Completing the square for a three-term power-law potential in two dimensions

(a) A particle in two dimensions has H = −∇² + V with V = r²/4 − 16/r + 16/r² (ħ²/2m = 1). E₀ is its lowest energy with angular momentum ℓ = 3. Bound E₀ from below by factorizing H, and from above by a trial state.
(b) As in (a), with V = 2r² − 16/r + 16/r².
(c) As in (a), with V = 9r² − 16/r + 16/r².

Bounds are rounded outwards (lower ones down, upper ones up). Gaps, and the percentages by which bounds miss, come from the rounded numbers as printed.

(a) Writing ψ = r³e^(3iθ)f(r) makes f a radial function in 8 dimensions, with ∇²f = f″ + 7f′/r and weight r⁷.

For real W(r), integrating ‖f′ + Wf‖² by parts gives H = A†A + U, with A = d/dr + W and U = V + div W − W², where div W = W′ + 7W/r (it is enough to treat f that vanish near r = 0). As A†A ≥ 0, E₀ ≥ inf U, and a number lies under U if the difference can be written with no negative term.

With W = ar, U = (1/4 − a²)r² + 8a − 16/r + 16/r², and inf U is largest near a = 0.500. For W = r/2,
  div W = 4 and W² = r²/4
  U = 4 − 16/r + 16/r²
  r²U = 4r² − 16r + 16 = 4(r − 2)² ≥ 0
so E₀ ≥ 0.

With W = br + a, U = (1/4 − b²)r² − 2abr + 8b − a² + (7a − 16)/r + 16/r², and inf U is largest near a = 0.225 and b = 0.496. For W = 12r/25 + 6/25,
  div W = 96/25 + 42/(25r) and W² = 144r²/625 + 144r/625 + 36/625
  U = 49r²/2500 − 144r/625 + 2364/625 − 358/(25r) + 16/r²
  r²(U − 3/20) = 49r⁴/2500 − 144r³/625 + 9081r²/2500 − 358r/25 + 16 = (r − 2)²[(49/2500)(r − 190/49)² + 19274/275625] + (58081/22500)(r − 572/241)² ≥ 0
so E₀ ≥ 3/20 = 0.15.

Upper bound. The mean energy of any trial state is at least E₀. Take f = φ = r⁴ e^(−3r), so that f′/φ = 4/r − 3. Averaging over the normalized φ², ⟨rⁿ⁺¹⟩/⟨rⁿ⟩ = (n + 16)/6, so ⟨1/r²⟩ = 6/35, ⟨1/r⟩ = 2/5 and ⟨r²⟩ = 68/9. Then
  kinetic = ⟨9 − 24/r + 16/r²⟩ = 9 − 48/5 + 96/35 = 15/7
  potential = ⟨r²/4 − 16/r + 16/r²⟩ = 17/9 − 32/5 + 96/35 = −557/315
and E₀ ≤ 15/7 − 557/315 = 118/315 < 0.375.

So 0.150 ≤ E₀ ≤ 0.375, a gap of 6.4% of the height above the bottom of the well (3.52). Numerically (uncertified) E₀ ≈ 0.3618. On the same scale the lower bounds 0.000 and 0.150 miss it by 10% and 6.0%, and the upper by 0.38%. In the numerical state, and for the last W, ⟨A†A⟩ makes up 13% of E₀ − 3/20 and ⟨U − 3/20⟩ the other 87%.

(b) With W = ar, U = (2 − a²)r² + 8a − 16/r + 16/r², and inf U is largest near a = 1.33. For W = 4r/3,
  div W = 32/3 and W² = 16r²/9
  U = 2r²/9 + 32/3 − 16/r + 16/r²
  r²(U − 59/8) = 2r⁴/9 + 79r²/24 − 16r + 16 = r(r − 3/2)²(2r/9 + 2/3) + (115/24)(r − 42/23)² + 1/46 ≥ 0
so E₀ ≥ 59/8 = 7.375.

With W = br + a/r, U = (2 − b²)r² + 8b − 2ab − 16/r + (−a² + 6a + 16)/r², and inf U is largest near a = −0.518 and b = 1.41. For W = 7r/5 − 2/(5r),
  div W = 56/5 − 12/(5r²) and W² = 49r²/25 − 28/25 + 4/(25r²)
  U = r²/25 + 308/25 − 16/r + 336/(25r²)
  r²(U − 191/25) = r⁴/25 + 117r²/25 − 16r + 336/25 = (r − 2)²(r²/25 + 4r/25 + 4/25) + 5(r − 8/5)² ≥ 0
so E₀ ≥ 191/25 = 7.64.

Upper bound. The state f = r² e^(−a²r²/2) has ⟨rⁿ⁺²⟩/⟨rⁿ⟩ = (n + 12)/(2a²) and ⟨r⟩ = 693√π/(512a), and kinetic energy 14a²/5. So ⟨H⟩ = 14a²/5 + 12/a² − 63√π·a/16 + 16a²/5, which has a minimum near a = 1.37, and a = 4/3 gives E₀ ≤ 224/45 + 27/4 − 21√π/4 + 256/45 = 209/12 − 21√π/4 < 8.112.

So 7.640 ≤ E₀ ≤ 8.112, a gap of 6.3% of the height above the bottom of the well (7.49). Numerically (uncertified) E₀ ≈ 8.0330. On the same scale the lower bounds 7.375 and 7.640 miss it by 8.8% and 5.2%, and the upper by 1.1%. In the numerical state, and for the last W, ⟨A†A⟩ makes up 9% of E₀ − 191/25 and ⟨U − 191/25⟩ the other 91%.

(c) With W = ar, U = (9 − a²)r² + 8a − 16/r + 16/r², and inf U is largest near a = 2.56. For W = 5r/2,
  div W = 20 and W² = 25r²/4
  U = 11r²/4 + 20 − 16/r + 16/r²
  r²(U − 869/40) = 11r⁴/4 − 69r²/40 − 16r + 16 = (11/4)(r² − 3/2)² + (261/40)(r − 320/261)² + 17/4176 ≥ 0
so E₀ ≥ 869/40 > 21.72.

With W = br + a/r, U = (9 − b²)r² + 8b − 2ab − 16/r + (−a² + 6a + 16)/r², and inf U is largest near a = −0.974 and b = 3.00. For W = 3r − 1/r,
  div W = 24 − 6/r² and W² = 9r² − 6 + 1/r²
  U = 30 − 16/r + 9/r²
  r²(U − 206/9) = 64r²/9 − 16r + 9 = (64/9)(r − 9/8)² ≥ 0
so E₀ ≥ 206/9 > 22.88.

Upper bound. The state f = r² e^(−a²r²/2) has ⟨rⁿ⁺²⟩/⟨rⁿ⟩ = (n + 12)/(2a²) and ⟨r⟩ = 693√π/(512a), and kinetic energy 14a²/5. So ⟨H⟩ = 14a²/5 + 54/a² − 63√π·a/16 + 16a²/5, which has a minimum near a = 1.90, and a = 15/8 gives E₀ ≤ 315/32 + 384/25 − 945√π/128 + 45/4 < 23.37.

So 22.88 ≤ E₀ ≤ 23.37, a gap of 3.4% of the height above the bottom of the well (14.3). Numerically (uncertified) E₀ ≈ 23.301. On the same scale the lower bounds 21.72 and 22.88 miss it by 11% and 2.9%, and the upper by 0.48%. In the numerical state, and for the last W, ⟨A†A⟩ makes up 4% of E₀ − 206/9 and ⟨U − 206/9⟩ the other 96%.